Jaynes–Cummings–Hubbard model on the chain at filling 2

Each site of the infinite chain holds any number of photons a, and one two-level atom with lowering operator σ, so that n = a†a + σ†σ counts excitations. A site has 2 neighbours.
H = −Σ_⟨ij⟩ K_ij + Σ u_i, with K_ij = a_i†a_j + h.c. and u = −60σ†σ − 60(a†σ + σ†a).
Bound e, the lowest energy per site at mean density ⟨n⟩ = 2.

Bounds and percentage ranges are rounded outwards (lower ends down, upper ends up), and the tail's coefficients down. Gaps and other percentages come from the printed numbers.

Anderson's bound writes H as a sum of overlapping cluster Hamiltonians h, each at least its lowest level. A chemical potential handles the density: replacing u by v = u + 22n shifts e by 44. Each h conserves N = Σ n, so small N can be diagonalized (levels at or near the minimum are rounded down, to certified floors). For the tail of large N, h is bounded by a sum of one-site floors, since ±K_ij ≤ n_i + n_j, and a tangent to the lower polariton, −30 − √(900 + 3600n), gives u ≥ −6615/68 − (240/17)n.
A bond has h = −K₁₂ + ½(v₁ + v₂). For N = 0…6 the lowest levels are 0, −37.82, −75.101, −76.822, −77.5199, −77.049, −75.766. For whole n the floor is (50/17)n − 48.64 ≥ 2.9n − 48.64 on each end, so h ≥ 2.9N − 97.28, which is at least −76.98 from N = 7 on. So e ≥ −44 − 77.5199 ≥ −121.520.

For the star of bonds around a site, let h be 0.67u + 14.6n at the centre, plus the mean of 0.33u + 7.5n − K over its 2 neighbours. For N = 0…9 the lowest levels are 0, −50.448, −62.732, −75.001, −76.359, −76.904, −77.1065, −76.941, −76.506, −75.853, and none is below −75.017 from there to N = 21. For whole n the floor is (352/85)n − 65.178 ≥ 0.92n − 65.178 on the centre and (313/340)n − 16.052 ≥ 0.92n − 16.052 on each of 2 tips, so h ≥ 0.92N − 97.282, which is at least −77.042 from N = 22 on. The stars add up to H with u replaced by u + 22.1n, so e ≥ −44.2 − 77.1065 ≥ −121.307.

Trial states bound e from above. The best Gutzwiller product of one-site states that was found has probabilities P(0), P(1), … ≈ <0.001, 0.205, 0.606, 0.173, 0.015, 0.001, <0.001, … with |⟨a⟩| = 0.99 and |⟨σ⟩| = 0.33. From its unrounded amplitudes, on-site energy −118.9777 and hopping −1.968 give e ≤ −120.945. Products of clusters of 2 sites, holding 1/2 of the bonds, give −121.007. Matrix-product states of bond dimension 2, 4, 8 and 12 give −121.089, −121.125, −121.125 and −121.125.

In the table, a cluster's bonds first have equal weights within a class, each with its share of its ends. Then each u, n and bond gets its own weight. The chemical potential is optimized for every entry. Sectors up to the listed N are certified one by one, on symmetric states, which hold the lowest level by Perron–Frobenius. An asterisk means that the tail's floor is reached, so a higher N could do better. Gaps from the reweighted bounds to −121.125 are relative to T = 2.00, the size of the hopping energy in the matrix-product state.
clusters | sites | N ≤ | states in the largest sector | e ≥ (equal) | e ≥ (reweighted) | gap | seconds
bonds | 2 | 18 | 37 | −121.520 | −121.520 | 20% | 0.1
stars | 3 | 23 | 1082 | −121.322 | −121.306 | 9.1% | 3
4 consecutive sites | 4 | 30 | 36110 | −121.257 | −121.233* | 5.4% | 56
5 consecutive sites | 5 | 22 | 158028 | −122.003* | −121.224* | 5.0% | 260

For the 5 consecutive sites, leaving the weights of n, of u or of the bonds unoptimized gives −121.242, −121.231 or −121.227. With all weights free, also making equivalent sites agree on every P(n) up to n = 5 gives −121.194. Thus −121.194 ≤ e ≤ −121.125, and the Gutzwiller bound is too high by 9.0% to 13% of T.

With the hopping scaled by s, using reweighted stars:
s | e ≥ | Gutzwiller e ≤
1/4 | −120.091 (limited by the tail) | −119.999
1/2 | −120.377 | −120.108
3/4 | −120.804 | −120.479
5/4 | −121.847 | −121.454
3/2 | −122.409 | −121.988
2 | −123.569 | −123.098
As e is concave in s, the true hopping energy at s = 1 is at least (−123.569 + 121.125)/1 = −2.444 and at most (−121.125 + 120.377)/0.5 = −1.496.